Casimir bounds for V₇ as a vertex-sharing double cubane

All 7 sites are V⁴⁺ (s = 1/2). H = Σ J Sᵢ·Sⱼ over 12 bonds (model values, cm⁻¹):
J = 100 on 1–2, 1–3, 1–4, 2–3, 2–4, 3–4, 4–5, 4–6, 4–7, 5–6, 5–7, 6–7
Bound E₀, the lowest of its 128 energies, by splitting H into solvable pieces.

Bounds are rounded outwards (lower ones down, upper ones up). Gaps come from the printed bounds.

If H is a sum of pieces, E₀ is at least the sum of their lowest eigenvalues. S(A) sums the spins on the sites A, so S(A)² = Σ s(s+1) + 2Σ Sᵢ·Sⱼ. Two such spins of sizes a and b, coupled to c (written a ⊗ b → c), have S(A)·S(B) = [c(c+1) − a(a+1) − b(b+1)]/2. Images are under the 72 symmetries generated by (2 3), (6 7), (5 6), (1 2) and (1 5)(2 6)(3 7).

Minimizing each bond, E₀ ≥ −12×100×(1/2)×(1/2 + 1) = −900. That would need S₄·S(1,2,3,5,6,7) = −6×0.75 = −4.5, below its minimum −2.

A star is a site with some of its neighbours. A linear program shares the couplings among stars:
  50 S₄·S(1,2,3,5,6,7) ≥ −50×(1/2)×(3 + 1) = −100
  50 S₁·S(2,3,4) ≥ −50×(1/2)×(3/2 + 1) = −62.5; likewise S₂·S(1,3,4), S₃·S(1,2,4), S₅·S(4,6,7), S₆·S(4,5,7) and S₇·S(4,5,6)
Pairs in several pieces get their full J: 2×50 = 100 on 1–2, 1–4 (and pairs equivalent by symmetry). So E₀ ≥ −100 − 6×62.5 = −475. No weights do better: ⟨Sᵢ·Sⱼ⟩ = −11/24 on 1–2, 1–3, 2–3, 5–6, 5–7, 6–7; −1/3 on 1–4, 2–4, 3–4, 4–5, 4–6, 4–7 obeys all such inequalities at this energy. But it makes S(1,2,3,4)² = 3 + 2×(−3×11/24 − 3×1/3) = −1.75, below its minimum 0.

Adding triangles and tetrahedra:
  50 S(1,2,3,4)² ≥ 0; likewise S(4,5,6,7)²
Subtract the squares' s(s+1) terms, 400×0.75 = 300. So E₀ ≥ −300. Bicliques such as S(1,2)·S(3,4) gain nothing.

S(A)², S(B)² and S(A)·S(B) commute, so mixed pieces are solvable too, bonded or not:
  100 S₄·S(1,2,3,5,6,7) + 20 S(1,2,3,5,6,7)² is least at 1/2 ⊗ 1 → 1/2: 100×(−1) + 20×2 = −60
  −40 S(1,2,3)·S(5,6,7) + 30 S(1,2,3)² + 30 S(5,6,7)² is least at 1/2 ⊗ 1/2 → 1: −40×0.25 + 30×0.75 + 30×0.75 = 35
Pairs in several pieces get their full J: 60 + 40 = 100 on 1–2; 40 − 40 = 0 on 1–5. Subtract the squares' s(s+1) terms, 300×0.75 = 225. So E₀ ≥ −60 + 35 − 225 = −250.

Any state's mean energy bounds E₀ from above. A collinear state with 2, 4, 5 down frustrates 1–3, 2–4, 4–5, 6–7 and gives −8×25 + 4×25 = −100. In a coupled state Sᵢ acts as gᵢS(A) (projection theorem), with g = 1 at first. Joining A to B adds the energy K times the product S(A)·S(B), where K = Σ J gᵢgⱼ over the bonds between them:
  Align S(3,7) to 1: g = 1/2.
  S₁ with S₂, 1/2 ⊗ 1/2 → 0: product (0 − 0.75 − 0.75)/2 = −0.75, K = 100, energy −75.
  S₅ with S₆, 1/2 ⊗ 1/2 → 0: product (0 − 0.75 − 0.75)/2 = −0.75, K = 100, energy −75.
  S(3,7) with S₄, 1 ⊗ 1/2 → 1/2: product (0.75 − 2 − 0.75)/2 = −1, K = 2×100×(1/2) = 100, energy −100.
So E₀ ≤ −2×75 − 100 = −250, with S = 1/2 carried by S(3,4,7).

method | certified E₀ | relative gap to −250.00
12 bonds | ≥ −900.00 | 260%
+ 81 stars | ≥ −475.00 | 90%
+ 10 triangles and tetrahedra | ≥ −300.00 | 20%
+ 6 bicliques | ≥ −300.00 | 20%
2 pieces as above | ≥ −250.00 | 0
SDP, ⟨O†O⟩ ≥ 0 for O linear in the spins (3 moments, <0.1 s) | ≥ −300.01 | 20%
SDP, O quadratic (9 moments, <0.1 s) | ≥ −250.001 | <0.001%
collinear | ≤ −100.00 | 60%
coupled | ≤ −250.00 | 0

The bounds meet: E₀ = −250 cm⁻¹ exactly, and the coupled state minimizes every piece of the last split at once.